Free energy of the repulsive lattice gas on the triangular lattice

The infinite triangular lattice has a site at each integer (x,y). Bonds join sites that differ by (1,0), (0,1) or (1,−1). Each site holds n = 0 or 1 particles. The Boltzmann weight has a factor (2/3)^(nᵢnⱼ) for each bond and 2^nᵢ for each site. Z sums these weights on a box of N sites with free boundaries. Bound p = lim (ln Z)/N, which is −βf per site.

Bounds are rounded outwards (lower ones down, upper ones up). Gaps and percentages come from the printed numbers.

Give the states 0, 1 independent probabilities (4/7, 3/7) on every site. By Gibbs–Bogoliubov, p is at least any state's entropy plus its mean log weight, here 0.6829 + (27/49) ln(2/3) + (3/7) ln 2, so p ≥ 0.7565.

Order the sites by y, then x, and write the weight as a product of one factor W per site, which depends on that site and on a few earlier ones, its shield. Summing over the last site turns its W into a number R(shield), and so on backwards, so each site multiplies Z by between min R and max R. Moving a positive factor from some sites in one W to their translates in another leaves p unchanged, and can make R more even. Site 0 is the origin, and its shield is the first k of 1, 2, … = (−1,0), (1,−1), (0,−1), (2,−1), (3,−1), (−2,0), (4,−1), (−3,0), (5,−1), (−4,0), (6,−1), (−5,0).

With nothing moved, only the sites that interact with site 0 matter.
W = (2/3)^(n₀n₁ + n₀n₂ + n₀n₃) · 2^n₀, so R(000) = 1 + 2 = 3, R(001) = R(010) = R(100) = 1 + 4/3 = 7/3, R(011) = R(101) = R(110) = 1 + 8/9 = 17/9, R(111) = 1 + 16/27 = 43/27.
Hence 43/27 ≤ e^p ≤ 3, and 0.465 ≤ p ≤ 1.099.

At k = 3, move factors from 1 to 0; 2 to 0; 3 to 0; 1,3 to 0,2 and 2,3 to 0,1.
W = (2/3)^(n₀n₁ + n₀n₂ + n₀n₃) · 2^n₀ · (39/46)^(2n₀ − n₁ − n₂) · (32/39)^(n₀ − n₃) · (28/27)^(n₀n₁ + n₀n₂ − n₁n₃ − n₂n₃), so R(000) = 1 + 1.180 = 2.180, R(001) = 1.219 + 0.958 = 2.177, R(010) = R(100) = 1.179 + 0.962 = 2.141, R(011) = R(101) = 1.386 + 0.754 = 2.140, R(110) = 1.3912 + 0.7844 ≈ 2.176, R(111) = 1.5766 + 0.5926 ≈ 2.169.
Hence, rounding outwards, 2.139 ≤ e^p ≤ 2.180, and 0.760 ≤ p ≤ 0.780.

Next, arbitrary moved factors are optimized for each side separately, the lower one by a local search. The upper bound is then the Markov entropy decomposition, which replaces the entropy per site by that of a site given its shield. Gaps are relative to Δ = p − 0.7356, the gain over uniformly random states, which is 0.0342 at the midpoint of the best bounds.
k | shield states | p ≥ | p ≤ | gap/Δ | time
3 | 8 | 0.763 | 0.778 | 44% | 0.1 s
4 | 16 | 0.7690 | 0.7706 | 4.7% | 0.1 s
5 | 32 | 0.7690 | 0.7704 | 4.1% | 0.1 s
6 | 64 | 0.76969 | 0.76982 | 0.38% | 0.1 s
8 | 256 | 0.7697523 | 0.7697609 | 0.025% | 0.2 s
10 | 1,024 | 0.76975628 | 0.76975680 | 0.0015% | 0.7 s
12 | 4,096 | 0.769756523 | 0.769756546 | 6.7×10⁻⁵% | 14 s

Adding (−2,0) at k = 6 divides the gap by 11, while adding (3,−1) at k = 5 removes 13% of it. The Bethe approximation, 0.7714, lies 4.8% of Δ above the best upper bound. At k = 8, the upper bound is 1.099 with nothing moved, 0.7999 with one-site factors, 0.769929 with pairs, 0.7697670 with triples and 0.7697609 with four-site factors, as with all factors.

The local distribution that attains the k = 12 upper bound has, uncertified, ⟨nᵢnⱼ⟩ = 0.158 and ⟨nᵢ⟩ = 0.422, against 0.184 and 0.429 in the product state. With the weight 2^(nᵢ) changed to w^(nᵢ), the bounds on p are these.
w | product state ≥ | k = 8 ≥ | k = 8 ≤
5/4 | 0.576 | 0.5878384 | 0.5878448
3/2 | 0.642 | 0.6545739 | 0.6545814
5/3 | 0.682 | 0.6953434 | 0.6953514
2 | 0.756 | 0.7697523 | 0.7697609
5/2 | 0.853 | 0.8675425 | 0.8675518
3 | 0.939 | 0.9529766 | 0.9529861
5 | 1.205 | 1.2189528 | 1.2189618